Ground-state bootstrap of coupled anharmonic modes

On the whole of ℝ², with ħ = 1, H = ½(p_x² + p_y²) + V and
  V = −2x² + x⁴ + 0.1y⁴ − 0.25x²y².
Bound the ground energy E₀ on both sides.

Bounds, including derived ones, are rounded outwards (lower ones down, upper ones up). Widths, growth factors and percentages come from the printed numbers, and keep two significant digits.

The ground state is invariant under y → −y and x → −x. The partial derivatives of V are
  V_x = 4x³ − 0.5xy² − 4x
  V_y = −0.5x²y + 0.4y³
Stationarity, ⟨[H, O]⟩ = 0, gives
  O = xp_x: ⟨p_x²⟩ = 4⟨x⁴⟩ − 0.5⟨x²y²⟩ − 4⟨x²⟩
  O = yp_y: ⟨p_y²⟩ = −0.5⟨x²y²⟩ + 0.4⟨y⁴⟩
So E₀ = ⟨ε⟩, with ε = 3x⁴ − 0.75x²y² + 0.3y⁴ − 4x².

Every state has ⟨O†O⟩ ≥ 0, and the ground state also has ⟨O†[H, O]⟩ ≥ 0, as O cannot lower its energy. For O = ∂_x + W, with a polynomial W, these are ⟨P⟩ ≥ 0 and ⟨N⟩ ≥ 0, where
  P = xV_x + W² − W_x, N = ½V_xx − 2WV_x + 0.5|∇W|², and likewise in the other variables.

From below:
  O = ∂_x + 0.4x: P₁ = 4x⁴ − 0.5x²y² − 3.84x² − 0.4
  O = ∂_y + 0.3y: P₂ = −0.5x²y² + 0.4y⁴ + 0.09y² − 0.3
  ε − 0.5P₁ − 0.5P₂ = x⁴ − 0.25x²y² + 0.1y⁴ − 2.08x² − 0.045y² + 0.35
This equals −1.05 + vᵀGv, where the positive pivots of G's Gaussian elimination show that it is a sum of squares:
  v = (y², x², 1), G = [0.1, −0.125, −0.0225; −0.125, 1, −1.04; −0.0225, −1.04, 1.4], pivots ≈ 0.10, 0.84, 0.043
Hence E₀ ≥ −1.05.

From above:
  O = ∂_x + 2.4x: N₃ = −19.2x⁴ + 2.4x²y² + 25.2x² − 0.25y² + 0.88
  O = ∂_y + 1.4y: N₄ = 1.4x²y² − 1.12y⁴ − 0.25x² + 0.6y² + 0.98
  −ε − 0.16N₃ − 0.32N₄ = 0.072x⁴ − 0.082x²y² + 0.0584y⁴ + 0.048x² − 0.152y² − 0.4544
This equals −0.6 + vᵀGv:
  v = (y², x², 1), G = [0.0584, −0.041, −0.076; −0.041, 0.072, 0.024; −0.076, 0.024, 0.1456], pivots ≈ 0.058, 0.043, 0.027
Hence E₀ ≤ 0.6.

From below:
  O = ∂_x − 0.58x + 0.92x³ − 0.15xy²: P₅ = 0.8464x⁶ − 0.276x⁴y² + 0.0225x²y⁴ + 2.9328x⁴ − 0.326x²y² − 6.4236x² + 0.15y² + 0.58
  O = ∂_x − 0.55x + 0.92x³ − 0.18xy²: N₆ = −7.36x⁶ + 2.36x⁴y² − 0.18x²y⁴ + 15.5688x⁴ − 2.422x²y² + 0.0162y⁴ + 0.082x² − 0.151y² − 1.84875
  O = ∂_y + 0.38y − 0.16x²y + 0.14y³: P₇ = 0.0256x⁴y² − 0.0448x²y⁴ + 0.0196y⁶ − 0.6216x²y² + 0.5064y⁴ + 0.16x² − 0.2756y² − 0.38
  O = ∂_y + 0.32y − 0.13x²y + 0.15y³: N₈ = −0.13x⁴y² + 0.254x²y⁴ − 0.12y⁶ + 0.00845x⁴ + 0.2953x²y² − 0.15475y⁴ − 0.2916x² + 0.744y² + 0.0512
  ε − 0.633P₅ − 0.0729N₆ − 0.622P₇ − 0.103N₈ = 0.0007728x⁶ + 0.0001308x⁴y² + 0.0005831x²y⁴ + 0.0001688y⁶ + 0.00770173x⁴ − 0.0108589x²y² − 0.00022253y⁴ − 0.0093242x² + 0.0108491y² − 0.001279725
This equals −0.006 + Σ vᵀGv:
  v = (y², x², 1), G = [0.00127747, −0.00302945, 0.00172455; −0.00302945, 0.00770173, −0.0046621; 0.00172455, −0.0046621, 0.004720275], pivots ≈ 0.0013, 5.2×10⁻⁴, 0.0018
  v = (xy², x³), G = [0.0003831, −0.0004846; −0.0004846, 0.0007728], pivots ≈ 3.8×10⁻⁴, 1.6×10⁻⁴
  v = (y³, x²y, y), G = [0.0001688, 0.0001, −0.00075; 0.0001, 0.0011, −0.0024; −0.00075, −0.0024, 0.0074], pivots ≈ 1.7×10⁻⁴, 0.0010, 3.9×10⁻⁴
Hence E₀ ≥ −0.006.

Give weight 1 to x and y and weight 2 to each momentum. Both conditions, for all O up to a total weight, and stationarity, for products of two such O, form a semidefinite program in the moments. Its least and greatest ⟨H⟩ bound E₀, and its duals are checked exactly. The width between the bounds is relative to the zero-point energy, E₀ − min V ≈ 1.26.

constraints | free moments | lower | upper | width | seconds
⟨V⟩ with position moments only | 5 | −1.1852 | none | — | 0.03
weight 2, without ⟨O†[H, O]⟩ ≥ 0 | 5 | −1.01 | none | — | 0.03
weight 2 (8 operators) | 5 | −1.01 | 0.54 | 1.2 | 0.07
weight 3 (16 operators) | 10 | 0.018 | 0.35 | 0.26 | 0.09
weight 4 (30 operators) | 16 | 0.06929 | 0.18 | 0.088 | 0.2
weight 5 (50 operators) | 25 | 0.070081 | 0.0741 | 0.0032 | 0.4
weight 6 (80 operators) | 35 | 0.07010001 | 0.070154 | 4.3×10⁻⁵ | 0.8
weight 7 (120 operators) | 49 | 0.07010049 | 0.07010080 | 2.5×10⁻⁷ | 3

Trial states give E₀ ≤ 0.0765 (Hartree product) and E₀ ≤ 0.07010050 (44 oscillator states a variable). The bootstrap's upper bound passes the first at weight 5.

With constraints left out at weight 5, each bound's distance from the opposite end of the best interval, [0.07010049, 0.07010050], grows by the factor in brackets:

restriction | lower | upper
momenta appear in no product | 0.002 (×3500) | 0.46 (×97)
no product of two momenta | 0.0690 (×56) | 0.19 (×30)
no O above weight 2 mixes variables | 0.0637 (×330) | 0.139 (×17)
⟨O†[H, O]⟩ ≥ 0 only to weight 4, stationarity kept | 0.06929 (×42) | 0.18 (×27)
no O of weight 5 acts on y | 0.06960 (×26) | 0.091 (×5.2)

The same constraints bound other means. The further columns are uncertified.

mean of | certified at weight 5 | a loose optimum at weight 2, without ⟨O†[H, O]⟩ ≥ 0 | Hartree product state
x² | [0.6428, 0.6440] | 1.261 | 0.64
y² | [0.77627, 0.77706] | 1.77 | 0.76
x²y² | [0.5543, 0.5563] | 2.24 | 0.48
x⁴ | [0.8636, 0.8666] | 1.591 | 0.85
p_x² | [0.6059, 0.6128] | 0.20 | 0.60

The loose optimum has ⟨x⁴⟩/⟨x²⟩² = 1.00, as if |x| took a single value, while the true ratio is in [2.082, 2.098]. The covariance of x² and y² is in [0.0538, 0.0574], so they are correlated. A Gaussian with variances 0.46 and 0.66 gives E₀ ≤ 0.231, above the best upper bound by 13% of the zero-point energy.